Bounds on ground-state correlations in the t–J model on a branched chain with four sites per cell at n = 3/4

Spin-½ electrons move on an infinite one-dimensional lattice with sites A, B, C and D in each cell, and the operators c are projected so that no site is doubly occupied. Each cell's bonds, with the far end's cell offset in brackets, are of three types:
  α: A–C
  β: B–D
  γ: C–D, B–C(1)
Coordination numbers are 1 for A, 2 for B and D, and 3 for C.

  H = Σ_bonds [−t T_ij + J(S_i·S_j − (1/4) n_i n_j)],

with T_ij = Σ_σ (c†_iσ c_jσ + h.c.), n_i = n_i↑ + n_i↓ and S_i the spin at i. Here t = 1 and J = 1. There are n = 3/4 electrons per site, or 3 per cell, and e is the ground-state energy per site. What can be proved about ⟨n(A0) n(C0)⟩ and ⟨n(C0)⟩ and about other local means, in any ground state averaged over the translations and point symmetries of H? Sites are named by position, so B1 is site B of cell 1.

Bounds and proved ranges are rounded outwards (lower ends down, upper ends up). Percentages and ratios come from the printed numbers.

Averaging also over spin rotations changes none of the means bounded here. The state's expectation values (moments) have the given density, and obey four more kinds of constraint. Minimizing and maximizing a mean over all symmetric moments that do so is a semidefinite program, whose dual certifies the range.

Positivity: ⟨O†O⟩ ≥ 0 for every O on one bond, and for all linear combinations of the following. Operators are taken from windows: those of radius 0 to 6, counted in bonds, around the site C0 hold 1, 4, 6, 8, 12, 14 and 16 sites. The largest supplies c_i. That of radius 3 supplies S_i; n_i; c†_i c_j; c_i c_j; ñ_i c_j; S_i c_j; S_i S_j; S_i c_l. Here a pair i, j is a bond; l is two bonds from i; ñ_i = n_i − 2/3. Adjoints and all spin components are included. These involve 725 moments and give e ≥ −0.8096.

Energy: a ground state lies below every trial state. Uncorrelated sites, filled at random, have energy −9/64. A Fermi sea with one fixed spin direction on each site in a tripled cell (a net spin of 0.12 per site, densities that differ by up to 0.59 on equivalent sites) gives e ≤ −0.5451. Matrix-product states of bond dimension 16, 40 and 100 give e ≤ −0.7789, −0.7802 and −0.7804. So the moments' energy is held below −0.7804.

Stationarity: ⟨[H, O]⟩ = 0 for every number-conserving O. A search among O of low degree gave 21 independent equations with no new moments, raising the bound to −0.8084. Examples follow. We write S_ij = ½ c†_i σ c_j + h.c. (σ being the Pauli matrices).
O = Σ_σ c†_iσ c_jσ − h.c., with i = D1, j = C1, gives after merging equivalent terms
  2⟨n(B1)⟩ − 2⟨n(C1)⟩ + ⟨T(A1,D1)⟩ − ⟨T(B1,C1)⟩ + ⟨T(B0,D1)⟩ + 0.25⟨n(A1) T(C1,D1)⟩ − 0.5⟨n(C1) T(A1,D1)⟩ − ⟨S(A1)·S(C1,D1)⟩ + 2⟨S(C1)·S(A1,D1)⟩ − 0.25⟨n(B1) T(C1,D1)⟩ + 0.5⟨n(D1) T(B1,C1)⟩ + ⟨S(B1)·S(C1,D1)⟩ − 2⟨S(D1)·S(B1,C1)⟩ + 0.25⟨n(B0) T(C1,D1)⟩ − 0.5⟨n(C1) T(B0,D1)⟩ − ⟨S(B0)·S(C1,D1)⟩ + 2⟨S(C1)·S(B0,D1)⟩ = 0.
Without stationarity, the moments found at the lowest and highest ⟨n(A0) n(C0)⟩ make it 0.28 and −0.29.
O = Σ_σ c†_iσ c_jσ − h.c., with i = C0, j = A0, gives after merging equivalent terms
  −2⟨n(A0)⟩ + 2⟨n(C0)⟩ − 2⟨T(A0,D0)⟩ + ⟨n(C0) T(A0,D0)⟩ − 0.5⟨n(D0) T(A0,C0)⟩ − 4⟨S(C0)·S(A0,D0)⟩ + 2⟨S(D0)·S(A0,C0)⟩ = 0.
From the best trial state's unrounded means these terms are about −1.42, 1.39, −0.43, 0.19, −0.26, 0.90 and −0.37, which cancel to two decimals. Without stationarity, the moments found at the lowest and highest ⟨n(A0) n(C0)⟩ make it −0.02 and 0.04.

Stability: the state is a ground state of H − μN for some chemical potential μ, so ⟨O†[H − μN, O]⟩ ≥ 0. This is imposed for linear combinations of one-site operators from the window of radius 3. Since μ is unknown, they have to conserve N. For Hermitian O it is the sum rule ⟨[O, [H, O]]⟩ ≥ 0:
  O = n(A0) gives ⟨T(A0,C0)⟩ ≥ 0;
  O = Sᶻ(A0) gives 0.25⟨T(A0,C0)⟩ − (2/3)⟨S(A0)·S(C0)⟩ ≥ 0.

The table has the proved ranges as constraints are added, and then as some are weakened again.
constraints | ⟨n(A0) n(C0)⟩ | ⟨n(C0)⟩ | seconds
single bonds and energy | 0.000 to 0.999 | 0.281 to 0.999 | <0.1
positivity and energy | 0.160 to 0.770 | 0.517 to 0.873 | 2
+ stationarity | 0.225 to 0.726 | 0.618 to 0.814 | 2
+ stability | 0.225 to 0.726 | 0.618 to 0.814 | 2
all four, with the mean-field ceiling −0.5451 | 0.070 to 0.974 | 0.423 to 1.000 | 3
no energy ceiling | 0.069 to 1.000 | 0.344 to 1.000 | 2
no energy ceiling and no stability | 0.069 to 1.000 | 0.317 to 1.000 | 2
For ⟨n(A0) n(C0)⟩, stationarity narrows the range by 18%. With no ceiling it is 1.9 times as wide. For ⟨n(C0)⟩, stationarity narrows the range by 45%. With no ceiling it is 3.3 times as wide.

With all constraints, the proved ranges are these, beside uncertified values.
mean | bonds apart | proved range | best trial state | mean field
⟨n(C0)⟩ | 0 | 0.618 to 0.814 | 0.694 | 0.730
⟨n(B0)⟩ | 0 | 0.639 to 0.888 | 0.798 | 0.831
⟨n(A0)⟩ | 0 | 0.536 to 0.935 | 0.710 | 0.608
⟨T(C0,D0)⟩ | 1 | 0.264 to 0.535 | 0.406 | 0.157
⟨T(B0,D0)⟩ | 1 | 0.097 to 0.705 | 0.328 | 0.264
⟨T(A0,C0)⟩ | 1 | 0.191 to 0.762 | 0.565 | 0.571
⟨S(A0)·S(C0)⟩ | 1 | −0.453 to −0.030 | −0.227 | −0.073
⟨S(C0)·S(D0)⟩ | 1 | −0.286 to −0.064 | −0.152 | −0.113
⟨S(B0)·S(D0)⟩ | 1 | −0.526 to −0.077 | −0.373 | −0.159
⟨S(B0)·S(D1)⟩ | 2 | −0.249 to 0.181 | 0.043 | 0.001
⟨S(B0)·S(C0)⟩ | 2 | −0.122 to 0.121 | 0.005 | 0.157
⟨S(A0)·S(D0)⟩ | 2 | −0.231 to 0.117 | −0.069 | 0.066
⟨n(A0) n(C0)⟩ | 1 | 0.225 to 0.726 | 0.414 | 0.374
⟨n(C0) n(D0)⟩ | 1 | 0.406 to 0.627 | 0.511 | 0.611
⟨n(B0) n(D0)⟩ | 1 | 0.283 to 0.796 | 0.616 | 0.696
⟨n(B0) n(C0)⟩ | 2 | 0.424 to 0.657 | 0.540 | 0.630

The sign of the spin correlation is antiferromagnetic for ⟨S(A0)·S(C0)⟩, ⟨S(C0)·S(D0)⟩ and ⟨S(B0)·S(D0)⟩, and left open for ⟨S(B0)·S(D1)⟩, ⟨S(B0)·S(C0)⟩ and ⟨S(A0)·S(D0)⟩. The ranges exclude the mean-field value of ⟨T(C0,D0)⟩ and ⟨S(B0)·S(C0)⟩. The energy itself is known to 4.4% of the 0.6398 gained over the uncorrelated sites: −0.8084 ≤ e ≤ −0.7804.